Weighted cluster bounds for the Hubbard model on a chain with four-rings and four sites per cell at n = 3/8

Spin-½ electrons move on an infinite one-dimensional lattice with sites A, B, C and D in each cell. Each cell's bonds, with the far end's cell offset in brackets, are of five types:
  α: A–B
  β: A–D
  γ: C–D
  δ: A–A(1)
  ζ: B–D(1)
Coordination numbers are 4 for A, 2 for B, 1 for C, and 3 for D.

  H = −Σ_bonds t T_ij + Σ_sites U d_i,

with T_ij = Σ_σ (c†_iσ c_jσ + h.c.), n_i = n_i↑ + n_i↓ and d_i = n_i↑ n_i↓. Here t = 1 and U = 1. There are n = 3/8 electrons per site, or 3/2 per cell, and e is the ground-state energy per site. How well do clusters of 2 to 7 sites, and stars, bound e from below?

Bounds are rounded outwards (lower ones down, upper ones up), and levels are rounded down unless marked “about”; a tiny safety margin can shift even round values. Unless stated otherwise, gaps and percentages come from the printed numbers.

Single bonds. Sharing each site's terms equally among its bonds writes H − μ Σ n_i, with μ = −2.5, as a sum of two-site operators h.
  α, 1 per cell (1 = A, 2 = B): h = −T_12 + 0.25 d_1 + 0.5 d_2 + 0.625 n_1 + 1.25 n_2. With N = 0 to 4 electrons the lowest levels are 0, 0.9375 − 0.0625√281 ≥ −0.1102, −0.0604, 3.1875 − 0.0625√305 ≥ 2.0959 and 4.5.
  β, 1 per cell (1 = A, 2 = D): h = −T_12 + 0.25 d_1 + (1/3) d_2 + 0.625 n_1 + (5/6) n_2. The levels are 0, 35/48 − (1/48)√2329 ≥ −0.2763, −0.4146, 119/48 − (1/48)√2353 ≥ 1.4685 and 3.5.
  γ, 1 per cell (1 = C, 2 = D): h = −T_12 + d_1 + (1/3) d_2 + 2.5 n_1 + (5/6) n_2. The levels are 0, 5/3 − (1/6)√61 ≥ 0.3649, 0.9780, 17/3 − (1/6)√85 ≥ 4.1300 and 8.
  δ, 1 per cell (1 = A, 2 = A): h = −T_12 + 0.25(d_1 + d_2) + 0.625(n_1 + n_2). The levels are 0, −0.375, 1.375 − 0.125√257 ≥ −0.6290, 1.125 and 3.
  ζ, 1 per cell (1 = B, 2 = D): h = −T_12 + 0.5 d_1 + (1/3) d_2 + 1.25 n_1 + (5/6) n_2. The levels are 0, 25/24 − (1/24)√601 ≥ 0.0201, 0.2307, 2.5 and 5.
A cell has ⟨Σ n_i⟩ = 1.5, so e ≥ [−0.1102 − 0.4146 + 0 − 0.629 + 0 − 2.5 × 1.5]/4 ≥ −1.2260.

Stars. Give each site its own terms, with μ = −1, and half of each of its bonds. Its neighbours then enter through a single orbital 2, with hopping ½√(Σt²).
  A: Σt² = 4 × 1², so h = −T_12 + d_1 + n_1, with lowest level −1.1775 at N = 2.
  B: Σt² = 2 × 1², so h = −√0.5 T_12 + d_1 + n_1, with lowest level −0.6997 at N = 2.
  C: Σt² = 1², so h = −0.5 T_12 + d_1 + n_1, with lowest level −0.3993 at N = 2.
  D: Σt² = 3 × 1², so h = −√0.75 T_12 + d_1 + n_1, with lowest level −0.9532 at N = 2.
So e ≥ [−1.1775 − 0.6997 − 0.3993 − 0.9532 − 1 × 1.5]/4 ≥ −1.1825.

Upper bounds come from trial states. Uncorrelated sites, filled at random so as to minimize just the on-site terms, have energy 0. A Hartree–Fock state with no appreciable local spins and about equal densities on equivalent sites gives e ≤ −0.8216. Matrix-product states of bond dimension 16, 40 and 100 give e ≤ −0.8192, −0.8253 and −0.8264. A gap is the distance from a lower bound to −0.8264, relative to the energy 0.8264 gained over the uncorrelated sites.

Anderson's clusters. Averaging a ground state over the lattice's symmetries keeps its energy and gives equivalent terms equal means. So if a cluster operator h has the same total coefficient, for each type of term, as one cell of H − μ Σ n_i, then 4e − 1.5μ = ⟨h⟩, which is at least the lowest level λ of h over all sectors of particle number and Sᶻ. Each bound has its own best μ, and a cluster's means refer to a mixture of the lowest states of h with the right density. Several clusters (I, II, …) may share h, and then their λ add. In equal sharing, each of them counts once for every symmetric copy that it has per cell. The table gives the lower bound on e when each total is shared equally, and when the shares are optimized. Sites are named by position, so B1 is site B of cell 1.
row | sites | shape | bonds | largest sector | equal weights | optimized | gap | seconds
(a) | A0 C0 D0; A0 B0 D1; A0 B0 A1 | path; path; path | 1β 1γ; 1α 1ζ; 1α 1δ | 9 | −1.2216 | −1.0921 | 32% | 0.2
(b) | A0 B0 A1 D1; B0 A1 C1 D1 | 4-ring; star | 1α 1β 1δ 1ζ; 1β 1γ 1ζ | 36 | −1.1351 | −1.0584 | 28% | 0.2
(c) | A0 B0 A1 C1 D1 | 4-ring, one dangling site | 1α 1β 1γ 1δ 1ζ | 100 | −1.0225 | −1.0222 | 24% | 0.1
(d) | A0 B0 A1 B1 C1 D1 | 4-ring, two dangling sites | 2α 1β 1γ 1δ 1ζ | 400 | −0.9871 | −0.9572 | 16% | 0.4
(e) | A0 B0 C0 D0 A1 C1 D1 | 4-ring, three dangling sites | 1α 2β 2γ 1δ 1ζ | 1225 | −0.9747 | −0.9499 | 15% | 2
(f) | A0 B0 A1 B1 C1 D1 A2 | 4-ring, three dangling sites | 2α 1β 1γ 2δ 1ζ | 1225 | −0.9583 | −0.8859 | 7.2% | 2
Optimized, (d) with 6 sites beats every equal-weight row.

Number the sites as listed, from 1. Row (a) has bonds β 13, γ 23 in I, α 12, ζ 23 in II and α 12, δ 13 in III. Its optimized weights, at μ = −2.76, round to
  h on I = −T_13 − T_23 − 0.12 d_1 + d_2 + 0.85 d_3 + 0.67 n_1 + 2.76 n_2 + 1.87 n_3.
  h on II = −0.14 T_12 − T_23 + 0.01 d_1 + 0.17 d_2 + 0.15 d_3 + 0.07 n_1 + 1.33 n_2 + 0.89 n_3.
  h on III = −0.86 T_12 − T_13 + 0.87 d_1 + 0.24 d_3 + 0.83 d_2 + 1.12 n_1 + 0.9 n_3 + 1.43 n_2.
With 0, 1, 2, … electrons the lowest levels are about 0.000, 0.004, 0.010, 1.83, 3.90, 7.89, 12.33 on I; 0.000, −0.013, −0.011, 0.17, 0.39, 2.61, 4.91 on II; 0.00, −0.221, −0.222, 1.09, 2.68, 5.61, 8.84 on III. The proved minima give e ≥ [−0.0001 − 0.0132 − 0.2218 − 2.76 × 1.5]/4 ≥ −1.0938. A separate certificate, not shown, has less rounded coefficients, and its own minima over all particle numbers give −1.0921.

Row (c) has bonds α 12, β 35, γ 45, δ 13, ζ 25. Its optimized weights, at μ = −0.68, round to
  h = −T_12 − T_35 − T_45 − T_13 − T_25 + 0.43 d_1 + 0.57 d_3 + d_2 + d_4 + d_5 + 0.3 n_1 + 0.38 n_3 + 0.68 n_2 + 0.68 n_4 + 0.68 n_5.
The levels are about 0.00, −1.61, −3.069, −3.070, −2.83, −2.13, −1.07, 0.60, 2.54, 5.88, 9.44. The proved minimum gives e ≥ [−3.0701 − 0.68 × 1.5]/4 ≥ −1.0226. A separate certificate with less rounded coefficients gives −1.0222.

Row (d) has bonds α 12 34, β 36, γ 56, δ 13, ζ 26. Its optimized weights, at μ = −1.05, round to
  h = −0.4 T_12 − 0.6 T_34 − T_36 − T_56 − T_13 − T_26 + 0.3 d_1 + 0.7 d_3 + 0.89 d_2 + 0.11 d_4 + d_5 + d_6 + 0.14 n_1 + 0.91 n_3 + 0.86 n_2 + 0.19 n_4 + 1.05 n_5 + 1.05 n_6.
The levels are about 0.00, −1.19, −2.255, −2.252, −2.17, −1.91, −1.56, −0.40, 1.17, 3.01, 5.11, 8.62, 12.40. The proved minimum gives e ≥ [−2.2549 − 1.05 × 1.5]/4 ≥ −0.9575. A separate certificate with less rounded coefficients gives −0.9572.

Row (f) has bonds α 12 34, β 36, γ 56, δ 13 37, ζ 26. In its certificate, at μ = −1.18, h is the sum over rows of the coefficient times the average of the operators.
operators | equal share | mean at equal shares (uncertified) | optimized coefficient, rounded
T_ij on α bonds, total −1:
  T_12 | 1/2 | 0.63 | −0.24
  T_34 | 1/2 | 0.63 | −0.76
T_ij on δ bonds, total −1:
  T_13 | 1/2 | 0.71 | −0.49
  T_37 | 1/2 | 0.79 | −0.51
d_i on A, total 1:
  d_1 | 1/3 | 0.01 | 0.04
  d_3 | 1/3 | 0.14 | 1
  d_7 | 1/3 | 0.01 | −0.04
d_i on B, total 1:
  d_2 | 1/2 | 0.05 | 0.66
  d_4 | 1/2 | 0.003 | 0.34
n_i on A, total 1.18:
  n_1 | 1/3 | 0.24 | −0.07
  n_3 | 1/3 | 0.77 | 1.09
  n_7 | 1/3 | 0.31 | 0.16
n_i on B, total 1.18:
  n_2 | 1/2 | 0.50 | 0.82
  n_4 | 1/2 | 0.17 | 0.36
The terms that leave no choice add −T_36 − T_56 − T_26 + d_5 + d_6 + 1.18 n_5 + 1.18 n_6.
The levels are about 0.00, −0.95, −1.774, −1.774, −1.772, −1.754, −1.67, −1.40, −0.99, 0.21, 1.75, 3.70, 5.96, 9.56, 13.44. The proved minimum gives e ≥ [−1.7741 − 1.18 × 1.5]/4 ≥ −0.8861. A separate certificate with less rounded coefficients gives −0.8859. Equal weights let ⟨n_3⟩ exceed ⟨n_1⟩ by 0.53, and the optimum brings both to about 0.52.

Reweighting (f) gains 0.0724, or 55% of its gap at equal weights. By the unrounded bounds of separate runs, reweighting only n_i gives 83% of that gain, only d_i gives 46% and only T_ij gives under 1%. Reweighting all but n_i gives 49%, all but d_i gives 94% and all but T_ij gives 89%.

The gap 0.0595 of (f) splits among the terms of H by the difference of their uncertified means:
term | coefficient per site | mean in the bound | in the best trial state | part of the gap
T_ij on α bonds | −0.25 | 0.742 | 0.689 | 0.013
T_ij on β bonds | −0.25 | 0.870 | 0.843 | 0.007
T_ij on γ bonds | −0.25 | 0.530 | 0.514 | 0.004
T_ij on δ bonds | −0.25 | 0.747 | 0.647 | 0.025
T_ij on ζ bonds | −0.25 | 0.778 | 0.738 | 0.010
d_i on A | 0.25 | 0.055 | 0.060 | 0.001
d_i on B | 0.25 | 0.017 | 0.019 | 0.001
d_i on C | 0.25 | 0.0028 | 0.0027 | −0.00003
d_i on D | 0.25 | 0.049 | 0.044 | −0.001

Result: −0.8859 ≤ e ≤ −0.8264, a gap of 7.2%. The lower bound comes from the separate certificate for row (f).